Raising a lower bound with dressed operators: 4 electrons in 4 orbitals of dinitrogen tetroxide with its N4–O6 bond stretched to 1.55 Å

Dinitrogen tetroxide (N₂O₄, SMILES O=[N+]([O-])[N+](=O)[O-], with its heavy atoms numbered from the left), with its N4–O6 bond stretched from 1.18 to 1.55 Å. Bond lengths in Å: O1–N2, N2–O3 1.18; N2–N4 1.71. We keep 4 electrons in 4 localized RHF/6-31G orbitals, and freeze the other 42. Filled in the mean field: 1 = σ(N2–N4), 2 = π(O1–N2). Empty: 3 = π*(O1–N2–O3), 4 = σ*(N2–N4).

Let a_p and b_p remove an up and a down electron from orbital p, and E_pq = a_p†a_q + b_p†b_q. Then H = Σ h_pq E_pq + ½ Σ (pq|rs) (E_pq E_rs − δ_qr E_ps) is defined by these rounded integrals, with h_pq = h_qp and (pq|rs) = (qp|rs) = (rs|pq). Any others are set to zero. That can drop small repulsion integrals, apart from their mean field, which we add to h. With that and the rounding, this H is only a model of the active space. Energies are in millihartree.
h11 = −2193, h22 = −1991, h33 = −1598, h44 = −1550, h14 = −190, h23 = 56
(11|11) = 617, (11|22) = 353, (11|33) = 410, (11|44) = 558, (22|22) = 609, (22|33) = 502, (22|44) = 359, (33|33) = 552, (33|44) = 413, (44|44) = 544
(12|12) = 10, (13|13) = 20, (14|14) = 166, (23|23) = 151, (24|24) = 8, (34|34) = 16
(11|14) = 22, (11|23) = −82, (22|14) = 87, (22|23) = 94, (33|14) = 119, (33|23) = −39, (44|14) = 8, (44|23) = −66
(12|13) = −14, (12|24) = 7, (12|34) = −11, (13|24) = −10, (13|34) = 16, (14|23) = −41, (24|34) = −8

E₀ is the lowest energy of this finite-basis H for 4 electrons with total spin 0. ⟨H⟩ is linear in the moments γ_pq = ⟨E_pq⟩ and Γ(pq|rs) = ⟨E_pq E_rs⟩ − δ_qr γ_ps, the spin-free one- and two-electron reduced density matrices (RDMs). As H is real, we can take the state to be real, with γ_pq = γ_qp and Γ(pq|rs) = Γ(rs|pq) = Γ(qp|sr). Minimizing ⟨H⟩ over all values of the moments that meet a chosen set of necessary conditions is a semidefinite program, and gives a lower bound (the variational 2-RDM method, or bootstrap).

Our operators are the excitations E_pq, the triplet excitations M_pq = √6 b_p†a_q, the singlet pairs S_pq = b_q a_p + b_p a_q, the triplet pairs T_pq = √6 a_q a_p, the hole pairs S† and T†, and c_p = √2 a_p and c†. The square roots only clear fractions. Averaging a state over all directions of its spin leaves γ and Γ unchanged, so we always do so, for trial states too. Then γ and Γ determine the averages of our operators' products, through ⟨a_p†a_q⟩ = γ_pq/2, ⟨a_p†b_r†b_s a_q⟩ = [2Γ(pq|rs) + Γ(ps|rq)]/6 and ⟨a_p†a_r†a_s a_q⟩ = [Γ(pq|rs) − Γ(ps|rq)]/6, and the same with a and b exchanged.

The N-representability conditions that we impose are:
- Sum rules, two for the number of electrons and one for the total spin: Σ γ_pp = 4, Σ_r Γ(pq|rr) = 3γ_pq and Σ_r Γ(pr|rq) = 0.
- The square O†O has ⟨O†O⟩ ≥ 0 for every real combination O of the operators in a chosen basis, so that their moment matrix ⟨A†B⟩ is positive semidefinite. It has a block for each type of operator, and the constant 1 counts as type E. Complete blocks give the P (S, T), Q (S†, T†) and G (E, M) conditions.

For a cubic operator O, the three-body terms cancel in the anticommutator {O†, O} = O†O + OO†, which we take as its square. So ⟨{O†, O}⟩ ≥ 0 is one more condition on the same moments (Erdahl). Cubic operators in the basis get blocks of their own, with entries ⟨{A†, B}⟩. The blocks Ec and Ma hold the products E_pq c_r (spin 1/2) and M_pq a_r (spin 3/2), and if complete they give the T2 condition. Sc and Ta hold S_pq c_r (spin 1/2) and T_pq a_r (spin 3/2), and give T1. Not all are independent, as S_pq c_r + S_qr c_p + S_rp c_q = 0.

This H is small enough to diagonalize, so we do that first. To make a trial state, we take the main kets of the exact lowest state, and optimize and round their amplitudes. This trial state, which we don't normalize, gives an upper bound. In its kets, pq creates the singlet pair a_p†b_q† + a_q†b_p†, and pp creates a_p†b_p†.
ψ = 500|11 22⟩ − 83|11 33⟩ − 65|22 44⟩ − 21|11 23⟩ + 15|14 23⟩ + 12|33 44⟩ + 9|13 24⟩ − 5|22 33⟩ − 3|14 22⟩ + 3|14 33⟩ + 3|23 44⟩
Its energy is U ≈ −5800.386, and its correlation energy, counted from its first ket, is 50. The orbitals hold 1.96, 1.94, 0.06 and 0.04 electrons. By the gap we mean U minus the lower bound, and by a gain or loss a rise or fall of the lower bound. We also use E₀ to judge our progress and decide when to stop.

We start with every linear and quadratic operator in the basis. The bound is then −5802.126.

The solver's cost grows with the size of the moment matrix, so here we add dressed operators: fixed combinations of up to 7 terms, each of which takes only one row. To find candidates, we take the matrix that each cubic block would have if it were complete, as 1 − θ times its value at the minimizer plus θ times its value in ψ. We search it for small submatrices with a negative eigenvalue, and round the lowest eigenvectors of the most promising. There are three ways to use each: imposing only its own square, adding it to the basis as one operator, so that it can mix with the others in its block, and adding each of its terms separately. Each way includes the one before. At each step we try each candidate as one operator, and keep the one that gains most. Afterwards we compare the three ways for the winner and a random sample of the others. Choices are made before rounding, and ties or very near ties are broken arbitrarily. Gains, losses and computed bounds follow from the rounded gaps, so a very small gain or loss shows as zero. Moments, matrix entries, weights and other diagnostics are each rounded from unrounded values, so they can disagree in the last digits, or show as zero when small. Numbers are computed in floating point unless they are called proved. Proved bounds are rounded outwards, and the windows between them come from the printed numbers, as do percentages. By the minimizer we mean the optimal moments, taken near their analytic centre if they aren't unique.

The dual solution is a certificate: it writes ⟨H⟩ as the bound plus nonnegative terms, such as weighted squares. A term's slack is its value in ψ, so the slacks add up to the gap and show where the bound, or ψ, falls short. In a tight certificate, an operator's square can therefore have a large weight only if the operator nearly annihilates ψ. A certificate's split into squares isn't unique, so squares that we quote in different places can come from different splits. If a square averages to −v at the minimizer, forcing it up to zero should raise the bound by about kv²/2, where k is its stiffness. A new operator often gains more than that, since it allows other squares too. One extra solve gives the stiffness of every square: 1/k = gᵀ(∇²Φ)⁻¹g, where g is the gradient of that average with respect to the independent moments, and Φ = −μ Σ log det is the interior-point solver's barrier, summed over the blocks and scalar inequalities, at the central path's point with μ = gap/200.

Step 1. The gap is 1.740. We try 15 candidates, and show 6.
The minimizer has Γ(12|34) = 0.038 (0.026 in ψ; coefficient −22 in ⟨H⟩, counting every term with this moment). For A = M11a4 and B = M21a3,
⟨{A†, A}⟩ = 3γ11 − 3Γ(11|11) − Γ(11|44) − 2Γ(14|41) = 0
⟨{A†, B}⟩ = −2Γ(12|34) − Γ(14|32) = −0.050, ⟨{B†, B}⟩ = 3γ22 − 2Γ(11|22) + Γ(11|33) − Γ(12|21) − Γ(13|31) − 2Γ(22|33) − Γ(23|32) = 0.24
So O = A + 0.2B has ⟨{O†, O}⟩ = −0.010, against 0.0017 in ψ.
θ | O | ⟨{O†, O}⟩ | in ψ | k | kv²/2 | gain from its square | as one operator | as separate terms
0 | E21c4 − 0.4 E34c4 | −0.012 | 0.0022 | 5900 | 0.42 | 0.577 | 0.577 | 0.603
0.7 | E34c1 − 0.6 E31c4 − 0.4 E21c1 − 0.03 E13c4 − 0.02 E14c3 | −0.025 | 0.0018 | 2600 | 0.81 | 0.997 | 0.997 | 1.157
0 | E31c4 + 0.03 E13c4 | −0.0054 | 0.0018 | 30000 | 0.44 | 0.194 | 0.194 | 0.198
0 | M31a3 − M41a4 − 0.4 M32a4 + 0.2 M21a3 | −0.041 | 0.0048 | 580 | 0.49 | 0.728 | 0.728 | 0.823
0.7 | M22a3 − 0.7 M11a3 + 0.3 M12a4 | −0.025 | 0.0025 | 1400 | 0.44 | 0.622 | 0.622 | 0.652
0 | M11a4 + 0.2 M21a3 | −0.010 | 0.0017 | 11000 | 0.55 | 0.552 | 0.552 | 0.664
We keep E34c1 − 0.6 E31c4 − 0.4 E21c1 − 0.03 E13c4 − 0.02 E14c3. Since E21c1 puts an electron into the nearly full π(O1–N2), and its adjoint puts an electron into the nearly full σ(N2–N4), both nearly annihilate ψ, and its square averages to only 0.088 there.

Step 2. The gap is 0.743. We try 13 candidates, and show 5.
Terms with most slack, taking at most one from each block: the square of E23 + 0.54 E22 + 0.44 E33 − 0.9 + … with weight 202 has 0.18; the square of E34c1 − 0.6 E31c4 − 0.4 E21c1 − 0.03 E13c4 + … with weight 69 has 0.12; the square of M23 − 0.98 M33 − 0.81 M22 − 0.59 M14 + … with weight 21 has 0.10.
The minimizer has Γ(13|42) = 0.0019 (−0.0001 in ψ; coefficient −20 in ⟨H⟩) and Γ(33|44) = 0.010 (0.005 in ψ). For A = M11a2, B = M31a4 and C = M32a3,
⟨{A†, A}⟩ = 3γ11 − 3Γ(11|11) − Γ(11|22) − 2Γ(12|21) = 0.001
⟨{A†, B}⟩ = −Γ(12|43) − 2Γ(13|42) = −0.006, ⟨{B†, B}⟩ = 3γ33 − 2Γ(11|33) + Γ(11|44) − Γ(13|31) − Γ(14|41) − 2Γ(33|44) − Γ(34|43) = 0.000
⟨{A†, C}⟩ = Γ(11|33) + 2Γ(13|31) = −0.006, ⟨{B†, C}⟩ = Γ(12|43) − Γ(13|42) = 0.000, ⟨{C†, C}⟩ = 3γ33 − Γ(22|33) − 2Γ(23|32) − 3Γ(33|33) = 0.000
So O = A + 0.7B + 0.7C has ⟨{O†, O}⟩ = −0.016, against 0.0007 in ψ.
θ | O | ⟨{O†, O}⟩ | in ψ | k | kv²/2 | gain from its square | as one operator | as separate terms
0 | E24c1 − 0.6 E13c1 + 0.4 E34c1 − 0.3 E22c3 + 0.2 E44c3 + 0.1 E32c2 | −0.013 | 0.0045 | 1400 | 0.12 | 0.065 | 0.110 | 0.161
0.7 | E31c4 − 0.4 E21c4 − 0.4 E42c4 − 0.2 E44c2 + 0.1 E34c4 | −0.0090 | 0.00083 | 6700 | 0.27 | 0.157 | 0.180 | 0.223
0 | M11a2 + 0.7 M31a4 + 0.7 M32a3 | −0.016 | 0.0007 | 1400 | 0.18 | 0.100 | 0.100 | 0.149
0.7 | M11a2 + 0.7 M31a4 + 0.6 M32a3 | −0.014 | 0.0006 | 1500 | 0.15 | 0.093 | 0.093 | 0.149
0.7 | S13c4 − 0.6 S33c2 + 0.3 S14c2 | −0.012 | 0.0006 | 2400 | 0.17 | 0.112 | 0.112 | 0.168
We keep E31c4 − 0.4 E21c4 − 0.4 E42c4 − 0.2 E44c2 + 0.1 E34c4. Since E34c4 takes an electron from the nearly empty σ*(N2–N4), and its adjoint takes an electron from the nearly empty π*(O1–N2–O3), both nearly annihilate ψ, and its square averages to only 0.088 there.

Step 3. The gap is 0.563. We try 16 candidates, and show 5.
Slack in each block or other part of the certificate, leaving out any that rounds to zero: E 0.31, M 0.05, S 0.06, S† 0.03, T 0.01, T† 0.01, Ec 0.09.
θ | O | ⟨{O†, O}⟩ | in ψ | k | kv²/2 | gain from its square | as one operator | as separate terms
0 | E12c3 + 0.8 E42c3 − 0.6 E13c2 − 0.4 E43c3 − 0.1 E21c3 + 0.1 E34c3 | −0.0081 | 0.0033 | 1800 | 0.059 | 0.030 | 0.030 | 0.061
0.7 | M31a3 − M42a3 − 0.6 M21a2 − 0.6 M33a4 − 0.4 M32a4 + 0.06 M31a2 | −0.025 | 0.0002 | 130 | 0.041 | 0.033 | 0.033 | 0.125
0 | S11c4 − 0.8 S23c1 + 0.6 S12c3 − 0.5 S23c4 − 0.4 S22c4 − 0.04 S22c1 | −0.026 | 0.0027 | 180 | 0.061 | 0.056 | 0.056 | 0.223
0.7 | S11c4 − 0.8 S23c1 + 0.7 S12c3 − 0.3 S22c4 − 0.3 S23c4 − 0.05 S22c1 | −0.023 | 0.0007 | 200 | 0.053 | 0.043 | 0.043 | 0.223
0.7 | S11c4 − 0.9 S23c1 − 0.2 S22c4 − 0.04 S22c1 | −0.014 | 0.0008 | 280 | 0.027 | 0.021 | 0.021 | 0.066
We keep S11c4 − 0.8 S23c1 + 0.6 S12c3 − 0.5 S23c4 − 0.4 S22c4 − 0.04 S22c1. To see why S23c1 and S22c1 go together, note that S23c1|11 23⟩ = S22c1|11 22⟩. These kets have amplitudes −21 and 500 in ψ, so they cancel in S23c1 + 0.042 S22c1. Its square averages to 0.0067 in ψ, against 0.020 for S23c1 alone.

Step 4. The gap is 0.507. We try 13 candidates, and show 5.
Terms with most slack: the square of E23 + 0.58 E22 + 0.51 E33 − 1.03 + … with weight 193 has 0.16; the square of E31c4 − 0.93 E34c1 + 0.37 E21c1 − 0.18 E21c4 + … with weight 53 has 0.08.
The minimizer has Γ(13|43) = 0.0010 (0.0001 in ψ; coefficient 32 in ⟨H⟩) and Γ(11|33) = 0.1158 (0.1143 in ψ). For A = M11a3, B = M31a4 and C = M12a4,
⟨{A†, A}⟩ = 3γ11 − 3Γ(11|11) − Γ(11|33) − 2Γ(13|31) = 0.0081
⟨{A†, B}⟩ = −3Γ(13|43) = −0.0029, ⟨{B†, B}⟩ = 3γ33 − 2Γ(11|33) + Γ(11|44) − Γ(13|31) − Γ(14|41) − 2Γ(33|44) − Γ(34|43) = 0.000
⟨{A†, C}⟩ = Γ(12|34) − Γ(14|32) = 0.049, ⟨{B†, C}⟩ = −3Γ(12|13) = 0.004, ⟨{C†, C}⟩ = 3γ11 − 2Γ(11|22) − 2Γ(11|44) − Γ(12|21) − Γ(14|41) + Γ(22|44) − Γ(24|42) = 0.27
So O = A + 0.9B − 0.2C has ⟨{O†, O}⟩ = −0.0074, against 0.00061 in ψ.
θ | O | ⟨{O†, O}⟩ | in ψ | k | kv²/2 | gain from its square | as one operator | as separate terms
0 | E34c1 − 0.3 E21c1 − 0.1 E34c4 | −0.0021 | 0.00066 | 13000 | 0.029 | 0.020 | 0.044 | 0.054
0 | M11a3 + 0.9 M31a4 − 0.2 M12a4 | −0.0074 | 0.00061 | 2100 | 0.057 | 0.030 | 0.030 | 0.030
0 | M21a4 + 0.7 M43a4 | −0.0045 | 0.00062 | 8100 | 0.082 | 0.044 | 0.044 | 0.045
0 | S33c2 + 0.8 S14c3 − 0.7 S34c1 − 0.6 S14c2 + 0.2 S44c2 | −0.018 | 0.0003 | 710 | 0.12 | 0.060 | 0.060 | 0.135
0 | S22c3 + 0.6 S14c2 | −0.0053 | 0.0015 | 5700 | 0.080 | 0.041 | 0.041 | 0.044
We keep S33c2 + 0.8 S14c3 − 0.7 S34c1 − 0.6 S14c2 + 0.2 S44c2.

Step 5. The gap is 0.447. We try 16 candidates, and show 5.
The minimizer has Γ(13|31) = −0.0597 (−0.0584 in ψ; coefficient 20 in ⟨H⟩) and Γ(14|33) = −0.0083 (−0.0061 in ψ; coefficient 238 in ⟨H⟩). For A = S13c2, B = S34c2 and C = S22c1,
⟨{A†, A}⟩ = 4 − 2γ11 − 2γ22 − 2γ33 + Γ(11|22) + 2Γ(11|33) + 2Γ(13|31) + Γ(22|33) = 0.0023
⟨{A†, B}⟩ = −2γ14 + 2Γ(13|34) + Γ(14|22) + 2Γ(14|33) = −0.0055, ⟨{B†, B}⟩ = 4 − 2γ22 − 2γ33 − 2γ44 + Γ(22|33) + Γ(22|44) + 2Γ(33|44) + 2Γ(34|43) = 0.011
⟨{A†, C}⟩ = 2γ23 − 2Γ(11|23) − 2Γ(12|31) − 2Γ(22|23) = 0.156, ⟨{B†, C}⟩ = −2Γ(13|24) − 2Γ(14|23) = −0.19, ⟨{C†, C}⟩ = 8 − 4γ11 − 8γ22 + 4Γ(11|22) + 4Γ(22|22) = 7.61
So O = A + 0.2B − 0.02C has ⟨{O†, O}⟩ = −0.0011, against 0.00021 in ψ.
θ | O | ⟨{O†, O}⟩ | in ψ | k | kv²/2 | gain from its square | as one operator | as separate terms
0.7 | E31c4 + 0.2 E21c4 − 0.1 E34c4 + 0.06 E21c1 + 0.01 E13c4 | −0.00072 | 0.000049 | 36000 | 0.009 | 0.014 | 0.015 | 0.059
0.7 | M11a4 − M33a4 − 0.9 M31a3 + 0.15 M32a4 − 0.04 M23a4 − 0.03 M31a2 | −0.0058 | 0.00007 | 930 | 0.016 | 0.018 | 0.018 | 0.071
0.7 | M33a4 − 0.7 M11a4 − 0.4 M41a4 + 0.03 M23a4 | −0.0030 | 0.00016 | 6900 | 0.031 | 0.044 | 0.044 | 0.047
0.7 | S23c1 − 0.9 S13c2 − 0.4 S44c1 − 0.3 S34c2 + 0.15 S22c4 + 0.05 S22c1 | −0.0053 | 0.00023 | 2500 | 0.035 | 0.034 | 0.049 | 0.149
0 | S13c2 + 0.2 S34c2 − 0.02 S22c1 | −0.0011 | 0.00021 | 30000 | 0.018 | 0.028 | 0.029 | 0.045
We keep S23c1 − 0.9 S13c2 − 0.4 S44c1 − 0.3 S34c2 + 0.15 S22c4 + 0.05 S22c1.

Step 6. The gap is 0.398. We try 16 candidates, and show 5.
Slack by part: E 0.208, M 0.013, S 0.051, S† 0.021, T 0.004, T† 0.004, Ec 0.049, Sc 0.048.
The minimizer has Γ(11|23) = −0.126 (−0.133 in ψ; coefficient −164 in ⟨H⟩). For A = S13c4 and B = S24c1,
⟨{A†, A}⟩ = 4 − 2γ11 − 2γ33 − 2γ44 + 2Γ(11|33) + Γ(11|44) + 2Γ(13|31) + Γ(33|44) = −0.0005
⟨{A†, B}⟩ = γ23 − Γ(11|23) − Γ(12|31) − Γ(23|44) − Γ(24|43) = −0.0007, ⟨{B†, B}⟩ = 4 − 2γ11 − 2γ22 − 2γ44 + Γ(11|22) + Γ(11|44) + 2Γ(22|44) + 2Γ(24|42) = 0.0001
So O = A + 0.7B has ⟨{O†, O}⟩ = −0.0014, against 0.00041 in ψ.
θ | O | ⟨{O†, O}⟩ | in ψ | k | kv²/2 | gain from its square | as one operator | as separate terms
0 | M32a3 − M43a4 − 0.6 M42a4 − 0.5 M22a3 + 0.3 M11a2 + 0.3 M41a3 | −0.0064 | 0.0015 | 1200 | 0.025 | 0.024 | 0.024 | 0.091
0.7 | M33a4 + 0.8 M42a3 + 0.12 M32a4 + 0.1 M21a3 + 0.02 M23a4 | −0.0028 | 0.00024 | 5500 | 0.022 | 0.021 | 0.021 | 0.027
0.7 | S23c1 + 0.8 S44c1 − 0.7 S12c3 − 0.6 S24c3 + 0.3 S22c4 − 0.2 S33c1 + 0.03 S22c1 | −0.0075 | 0.00045 | 1400 | 0.039 | 0.047 | 0.068 | 0.176
0 | S13c4 + 0.7 S24c1 | −0.0014 | 0.00041 | 21000 | 0.021 | 0.025 | 0.025 | 0.032
0 | S34c1 − 0.8 S24c1 + 0.4 S14c2 − 0.2 S44c2 | −0.0038 | 0.00045 | 2900 | 0.021 | 0.020 | 0.020 | 0.043
We keep S23c1 + 0.8 S44c1 − 0.7 S12c3 − 0.6 S24c3 + 0.3 S22c4 − 0.2 S33c1 + 0.03 S22c1.

Step 7. The gap is 0.330. We try 15 candidates, and show 5.
θ | O | ⟨{O†, O}⟩ | in ψ | k | kv²/2 | gain from its square | as one operator | as separate terms
0.7 | E24c1 + 0.05 E34c4 + 0.04 E12c4 + 0.04 E14c2 + 0.03 E21c1 | −0.00088 | 0.00017 | 70000 | 0.027 | 0.024 | 0.033 | 0.041
0.7 | M43a4 + 0.6 M22a3 − 0.5 M31a4 − 0.3 M32a3 − 0.1 M41a3 | −0.0050 | 0.00027 | 6000 | 0.075 | 0.050 | 0.050 | 0.085
0.7 | M43a4 + 0.6 M22a3 − 0.04 M41a3 | −0.0026 | 0.00001 | 9800 | 0.033 | 0.030 | 0.030 | 0.030
0 | S33c2 + 0.9 S14c2 − 0.9 S24c1 − 0.4 S22c3 + 0.1 S11c3 − 0.1 S44c2 | −0.010 | 0.0012 | 2000 | 0.10 | 0.079 | 0.081 | 0.121
0.7 | S24c1 − 0.5 S33c2 − 0.3 S14c2 + 0.05 S44c2 | −0.0037 | 0.00026 | 11000 | 0.075 | 0.059 | 0.061 | 0.083
We keep S33c2 + 0.9 S14c2 − 0.9 S24c1 − 0.4 S22c3 + 0.1 S11c3 − 0.1 S44c2.

Step 8. The gap is 0.249. We try 12 candidates, and show 6.
The minimizer has Γ(12|31) = 0.078 (0.067 in ψ; coefficient −28 in ⟨H⟩) and γ23 = −0.078 (−0.068 in ψ; coefficient 112 in ⟨H⟩). For A = S13c4, B = S12c4 and C = S11c3,
⟨{A†, A}⟩ = 4 − 2γ11 − 2γ33 − 2γ44 + 2Γ(11|33) + Γ(11|44) + 2Γ(13|31) + Γ(33|44) = 0.0001
⟨{A†, B}⟩ = −2γ23 + 2Γ(11|23) + 2Γ(12|31) + Γ(23|44) = 0.0027, ⟨{B†, B}⟩ = 4 − 2γ11 − 2γ22 − 2γ44 + 2Γ(11|22) + Γ(11|44) + 2Γ(12|21) + Γ(22|44) = 0.0091
⟨{A†, C}⟩ = 2γ14 − 2Γ(11|14) + 2Γ(13|34) = 0.008, ⟨{B†, C}⟩ = 2Γ(12|34) = 0.055, ⟨{C†, C}⟩ = 8 − 8γ11 − 4γ33 + 4Γ(11|11) + 4Γ(11|33) = 0.37
So O = A − 0.7B + 0.1C has ⟨{O†, O}⟩ = −0.0016, against 0.00015 in ψ.
θ | O | ⟨{O†, O}⟩ | in ψ | k | kv²/2 | gain from its square | as one operator | as separate terms
0 | E31c4 − 0.7 E21c4 + 0.3 E24c1 + 0.2 E34c4 + 0.05 E12c4 + 0.01 E13c4 | −0.0011 | 0.00036 | 22000 | 0.013 | 0.017 | 0.020 | 0.022
0.7 | E31c4 − 0.4 E21c4 + 0.1 E34c4 + 0.02 E12c4 + 0.01 E13c4 + 0.01 E21c1 | −0.00063 | 0.000074 | 40000 | 0.008 | 0.010 | 0.014 | 0.021
0 | M11a2 + M32a3 + 0.9 M11a3 − 0.9 M22a3 − 0.2 M12a4 | −0.0061 | 0.0012 | 560 | 0.010 | 0.011 | 0.011 | 0.035
0 | M22a3 − 0.9 M11a2 − 0.7 M32a3 + 0.1 M12a4 | −0.0031 | 0.00013 | 2400 | 0.012 | 0.013 | 0.013 | 0.031
0 | S13c4 − 0.7 S12c4 + 0.1 S11c3 | −0.0016 | 0.00015 | 6500 | 0.008 | 0.009 | 0.016 | 0.025
0.7 | S13c4 − 0.6 S12c4 + 0.07 S11c3 | −0.0016 | 0.00007 | 9100 | 0.012 | 0.012 | 0.016 | 0.025
We keep E31c4 − 0.7 E21c4 + 0.3 E24c1 + 0.2 E34c4 + 0.05 E12c4 + 0.01 E13c4.

Step 9. The gap is 0.229. We try 14 candidates, and show 6.
Terms with most slack: the square of E14 − 0.42 E23 + 0.15 E41 + 0.19 + … with weight 217 has 0.06; the square of S34 + 0.05 S13 − 0.05 S12 + 0.03 S24 with weight 56 has 0.05; the square of S23c1 − 0.45 S13c2 − 0.37 S12c3 − 0.34 S11c4 + … with weight 52 has 0.025.
The minimizer has Γ(11|33) = 0.119 (0.114 in ψ) and Γ(33|33) = 0.0551 (0.0538 in ψ). For A = M31a3, B = M32a4 and C = M31a2,
⟨{A†, A}⟩ = 3γ33 − Γ(11|33) − 2Γ(13|31) − 3Γ(33|33) = 0.0218
⟨{A†, B}⟩ = Γ(12|34) − Γ(14|32) = 0.0486, ⟨{B†, B}⟩ = 3γ33 − 2Γ(22|33) + Γ(22|44) − Γ(23|32) − Γ(24|42) − 2Γ(33|44) − Γ(34|43) = 0.262
⟨{A†, C}⟩ = Γ(11|23) − Γ(12|31) − 3Γ(23|33) = −0.271, ⟨{B†, C}⟩ = Γ(12|24) + Γ(13|34) − Γ(14|22) + 2Γ(14|33) = 0.043, ⟨{C†, C}⟩ = 3γ33 + Γ(11|22) − 2Γ(11|33) − Γ(12|21) − Γ(13|31) − 2Γ(22|33) − Γ(23|32) = 5.70
So O = A − 0.2B + 0.05C has ⟨{O†, O}⟩ = −0.00087, against 0.00062 in ψ.
θ | O | ⟨{O†, O}⟩ | in ψ | k | kv²/2 | gain from its square | as one operator | as separate terms
0 | E34c1 − 0.3 E21c1 + 0.2 E24c1 − 0.04 E43c1 + 0.02 E31c1 | −0.00034 | 0.00056 | 27000 | 0.002 | 0.001 | 0.008 | 0.010
0.7 | M31a3 − 0.23 M32a4 + 0.2 M22a4 + 0.04 M31a2 | −0.0011 | 0.00005 | 19000 | 0.011 | 0.016 | 0.016 | 0.016
0 | M31a3 − 0.2 M32a4 + 0.05 M31a2 | −0.00087 | 0.00062 | 17000 | 0.006 | 0.006 | 0.006 | 0.007
0 | S34c2 − 0.8 S23c4 − 0.26 S33c1 + 0.06 S33c4 | −0.0021 | 0.0010 | 2600 | 0.006 | 0.005 | 0.013 | 0.026
0.7 | S24c3 − S34c2 + 0.2 S33c1 + 0.01 S22c1 | −0.0018 | 0.00014 | 4200 | 0.007 | 0.007 | 0.009 | 0.024
0 | S23c4 + 0.13 S33c1 − 0.05 S33c4 | −0.00059 | 0.00075 | 23000 | 0.004 | 0.004 | 0.010 | 0.014
We keep M31a3 − 0.23 M32a4 + 0.2 M22a4 + 0.04 M31a2. Note that M31a3|11 23⟩ = M31a2|11 22⟩. These kets have amplitudes −21 and 500 in ψ, so they cancel in M31a3 + 0.042 M31a2. Its square averages to 0.010 in ψ, against 0.021 for M31a3 alone.

Step 10. The gap is 0.213. We try 12 candidates, and show 5.
The minimizer has Γ(14|41) = 0.0012 (0.0009 in ψ; coefficient 166 in ⟨H⟩). For A = M41a4 and B = M32a4,
⟨{A†, A}⟩ = 3γ44 − Γ(11|44) − 2Γ(14|41) − 3Γ(44|44) = 0.00321
⟨{A†, B}⟩ = −2Γ(12|34) − Γ(14|32) = −0.0305, ⟨{B†, B}⟩ = 3γ33 − 2Γ(22|33) + Γ(22|44) − Γ(23|32) − Γ(24|42) − 2Γ(33|44) − Γ(34|43) = 0.261
So O = A + 0.12B has ⟨{O†, O}⟩ = −0.00035, against 0.000060 in ψ.
θ | O | ⟨{O†, O}⟩ | in ψ | k | kv²/2 | gain from its square | as one operator | as separate terms
0.7 | E24c1 + 0.15 E21c4 − 0.1 E34c1 + 0.07 E21c1 + 0.06 E14c2 + 0.05 E12c4 − 0.006 E42c1 | −0.00032 | 0.000042 | 43000 | 0.002 | 0.002 | 0.007 | 0.009
0.7 | M43a4 + 0.6 M22a3 − 0.04 M41a3 | −0.0011 | 0.00001 | 5400 | 0.003 | 0.003 | 0.003 | 0.003
0 | M43a4 + 0.7 M22a3 − 0.05 M41a3 | −0.0013 | 0.00008 | 4100 | 0.003 | 0.003 | 0.003 | 0.003
0.7 | M22a3 + M43a4 + 0.04 M12a4 − 0.04 M41a3 | −0.0018 | 0.00004 | 2300 | 0.004 | 0.003 | 0.003 | 0.004
0 | M41a4 + 0.12 M32a4 | −0.00035 | 0.000060 | 55000 | 0.003 | 0.003 | 0.003 | 0.004
We keep E24c1 + 0.15 E21c4 − 0.1 E34c1 + 0.07 E21c1 + 0.06 E14c2 + 0.05 E12c4 − 0.006 E42c1.

With 10 dressed operators, the bound is −5800.592 and the gap is 0.206. We stop here to keep the program small. The operators' squares alone would leave a gap of 0.312, and their separate terms (36 operators) would leave 0.162.
For comparison, a greedy search with up to 10 plain operators picks these, with the gap after each: M32a3 and M41a3 → 1.044; M31a4 → 0.624; M13a4 → 0.474; M11a2 and M11a3 → 0.355; M21a4 → 0.326; M12a4 → 0.307; M22a3 → 0.288; M41a2 → 0.271.

Completing every cubic block would leave a gap of 0.050.

The sum-of-squares certificate for the conditions that we chose, rounded to rational numbers and verified in exact arithmetic, proves E₀ ≥ −5800.593. These are some of its main squares:
weight | operator | slack
219 | E14 − 0.4 E23 + 0.15 E41 − 0.11 E32 + … | 0.062
134 | S22† + 0.23 S23† + 0.16 S33† + 0.07 S11† + … | 0.011
96 | S11† + 0.13 S44† − 0.05 S23† + … | 0.006
70 | S33 − 0.2 S23 + 0.16 S22 + 0.14 S14 + … | 0.006
63 | M14 − 0.17 M23 − 0.13 M41 − 0.07 M33 + … | 0.008
1.2 | M23 − 0.16 M32 + 0.15 M33 + 0.13 M44 + … | 0.0002
Note that E14|22 44⟩ = E41|11 22⟩. These kets have amplitudes −65 and 500 in ψ, so they cancel in E14 + 0.13 E41. Its square averages to 0.0037 in ψ, against 0.037 for E14 alone.

With the trial state, we have proved −5800.593 ≤ E₀ ≤ −5800.386, a window of 0.207, or 0.41% of ψ's correlation energy. Our earlier diagonalization gave E₀ ≈ −5800.417, so the lower bound is off by 0.176 and the upper by 0.031.